Order of two Bloch levels at k = (1/2, 1/2, 1/2) in a body-centred tetragonal lattice with space group I4̄m2

A particle in the infinite continuum has H = −∇² + V, with

V = 0.8 C₁ − 0.5 C₂
C₁ = cos x sin z − cos y sin z
C₂ = cos 2x sin 2z − cos 2y sin 2z

The coordinates are the phases bᵢ·r of the conventional cell's reciprocal basis, so ∇² = ∂x² + ∂y² + 0.75∂z², with energies in units of ħ²b₁²/2m. Reciprocal vectors G = (h, j, l) have integer entries with h + j + l even, and |G|² = h² + j² + 0.75l².

At Bloch vectors ±k, with k = (1/2, 1/2, 1/2), sector A is even under (x, y, z) → (−y, −x, −z), and odd under (−x, y, z). Sector B is even under (−y, x, −z), and odd under (−x, y, z). Bound their lowest levels, E_A and E_B, and Δ = E_B − E_A.

Bounds are rounded outwards (lower ones down, upper ones up), and each term in a sum's upper bound is rounded up. Percentages, and bounds on Δ for this V, come from the printed numbers.

Term by term V ≥ −(0.8×2 + 0.5×2) = −2.6, and subdividing the cell proves V ≥ v = −1.71.

Sector A has symmetrized waves of kinetic energy 0.6875, 2.1875, 2.6875, …, of which six are needed.

function | kinetic energy t | mean square
f₁ = sin(x/2) sin(y/2) cos(z/2) | 0.6875 | 1/8
f₂ = sin(3x/2) sin(y/2) sin(z/2) − sin(x/2) sin(3y/2) sin(z/2) | 2.6875 | 1/4
f₃ = sin(3x/2) sin(y/2) sin(3z/2) − sin(x/2) sin(3y/2) sin(3z/2) | 4.1875 | 1/4
f₄ = sin(3x/2) sin(y/2) sin(5z/2) − sin(x/2) sin(3y/2) sin(5z/2) | 7.1875 | 1/4
f₅ = sin(5x/2) sin(y/2) sin(3z/2) − sin(x/2) sin(5y/2) sin(3z/2) | 8.1875 | 1/4
f₆ = sin(5x/2) sin(y/2) sin(5z/2) − sin(x/2) sin(5y/2) sin(5z/2) | 11.1875 | 1/4

C₁f₁ = (1/4) f₂ + (1/4) f₃
C₂f₁ = −(1/4) f₃ − (1/4) f₄ + (1/4) f₅ + (1/4) f₆
Vf₁ = 0.2 f₂ + 0.325 f₃ + 0.125 f₄ − 0.125 f₅ − 0.125 f₆

So f₁ has energy θ = 0.6875, and squared couplings (after normalization) w₂ = 0.2²×2 = 0.08, w₃ = 0.325²×2 = 0.21125, w₄ = 0.125²×2 = 0.03125, w₅ = 0.125²×2 = 0.03125 and w₆ = 0.125²×2 = 0.03125. W = V − v is nonnegative with mean 1.71 in f₁, so Cauchy–Schwarz gives W ≥ |Wf₁⟩⟨Wf₁|/⟨f₁, Wf₁⟩ (Aronszajn). This rank-one term lifts the lowest level of −∇² + v from −1.0225 to at least E, for any E between that and the next level, 0.4775, at which Σ w/(t + v − E) ≤ 1.71²/(E + 1.0225) − 1.71. At E = 0.45 the left side is 0.08/0.5275 + 0.21125/2.0275 + 0.03125/5.0275 + 0.03125/6.0275 + 0.03125/9.0275 ≤ 0.152 + 0.105 + 0.007 + 0.006 + 0.004 = 0.274 and the right is at least 0.275, so E_A ≥ 0.45. V averages 0 in f₃, so f₁ + u f₃ has energy (0.6875 + 1.3 u + 8.375 u²)/(1 + 2 u²), and u = −0.091 gives E_A ≤ 0.63.

Sector B starts at t = 0.6875, 2.1875, 2.6875, …, of which six are needed.

function | t | mean square
g₁ = sin(x/2) sin(y/2) sin(z/2) | 0.6875 | 1/8
g₂ = sin(3x/2) sin(y/2) cos(z/2) − sin(x/2) sin(3y/2) cos(z/2) | 2.6875 | 1/4
g₃ = sin(3x/2) sin(y/2) cos(3z/2) − sin(x/2) sin(3y/2) cos(3z/2) | 4.1875 | 1/4
g₄ = sin(3x/2) sin(y/2) cos(5z/2) − sin(x/2) sin(3y/2) cos(5z/2) | 7.1875 | 1/4
g₅ = sin(5x/2) sin(y/2) cos(3z/2) − sin(x/2) sin(5y/2) cos(3z/2) | 8.1875 | 1/4
g₆ = sin(5x/2) sin(y/2) cos(5z/2) − sin(x/2) sin(5y/2) cos(5z/2) | 11.1875 | 1/4

C₁g₁ = (1/4) g₂ − (1/4) g₃
C₂g₁ = −(1/4) g₃ + (1/4) g₄ + (1/4) g₅ − (1/4) g₆
Vg₁ = 0.2 g₂ − 0.075 g₃ − 0.125 g₄ − 0.125 g₅ + 0.125 g₆

Here θ = 0.6875, and w₂ = 0.2²×2 = 0.08, w₃ = 0.075²×2 = 0.01125, w₄ = 0.125²×2 = 0.03125, w₅ = 0.125²×2 = 0.03125 and w₆ = 0.125²×2 = 0.03125. Now W has mean 1.71, and E = 0.47 lies between −1.0225 and 0.4775. The sum is 0.08/0.5075 + 0.01125/2.0075 + 0.03125/5.0075 + 0.03125/6.0075 + 0.03125/9.0075 ≤ 0.158 + 0.006 + 0.007 + 0.006 + 0.004 = 0.181, against 1.71²/1.4925 − 1.71 ≥ 0.249, so E_B ≥ 0.47. V averages 0 in g₂, so g₁ + u g₂ has energy (0.6875 + 0.8 u + 5.375 u²)/(1 + 2 u²), and u = −0.098 gives E_B ≤ 0.65.

So far −0.16 ≤ Δ ≤ 0.2, which leaves the order open. Now let P project on a sector's n functions of least kinetic energy, listed above or not. Ritz's upper bound ignores the rest. Schur's lower bound keeps the couplings to them, but lowers V to −1.71 among them. Aronszajn's lowers W = V + 1.71 ≥ 0 to WP(PWP)⁻¹PW, and also bounds the second level, which Temple's inequality needs.

sector | n | Ritz (upper) | Schur | Aronszajn | Temple | (upper − best lower)/splitting | time
A | 1 | 0.69 | 0.42 | 0.45 | no bound | 449% | 5 ms
A | 4 | 0.65 | 0.52 | 0.53 | 0.43 | 224% | 5 ms
A | 9 | 0.586 | 0.569 | 0.569 | 0.519 | 32% | 6 ms
A | 21 | 0.5763 | 0.5723 | 0.5724 | 0.5535 | 7.3% | 8 ms
A | 48 | 0.572979 | 0.572948 | 0.572948 | 0.572606 | 0.058% | 13 ms
A | 106 | 0.57295080 | 0.57295061 | 0.57295061 | 0.57294692 | 0.00036% | 35 ms
B | 1 | 0.69 | 0.47 | 0.47 | no bound | 411% | 5 ms
B | 4 | 0.646 | 0.619 | 0.620 | 0.543 | 49% | 5 ms
B | 9 | 0.641 | 0.622 | 0.623 | 0.554 | 34% | 5 ms
B | 21 | 0.6295 | 0.6258 | 0.6259 | 0.6035 | 6.7% | 7 ms
B | 48 | 0.626437 | 0.626424 | 0.626424 | 0.626245 | 0.024% | 13 ms
B | 106 | 0.62642576 | 0.62642560 | 0.62642560 | 0.62642174 | 0.00030% | 33 ms

Hence 0.05347480 ≤ Δ ≤ 0.05347515, and A is lower. Among all the levels at this k (uncertified), E_A is band 2 and E_B is band 3.

First-order perturbation theory gives Δ = 0, missing the splitting. Second order gives 0.6875 − 0.08/2 − 0.21125/3.5 − 0.03125/6.5 − 0.03125/7.5 − 0.03125/10.5 ≈ 0.5752 for A, which is provably too high, by about 4.2% of |Δ|. For B it gives 0.6875 − 0.08/2 − 0.01125/3.5 − 0.03125/6.5 − 0.03125/7.5 − 0.03125/10.5 ≈ 0.6323, which is provably too high, by about 11% of |Δ|.

By Hellmann–Feynman, ⟨C⟩ is a level's slope in that term's amplitude. Every term has mean 0 in f₁ and g₁. The means in the converged states are uncertified.

term | mean in state A | in state B
C₁ | −0.20 | −0.15
C₂ | 0.14 | 0.04

Removing any one term leaves a proved |Δ| ≤ 0.000001.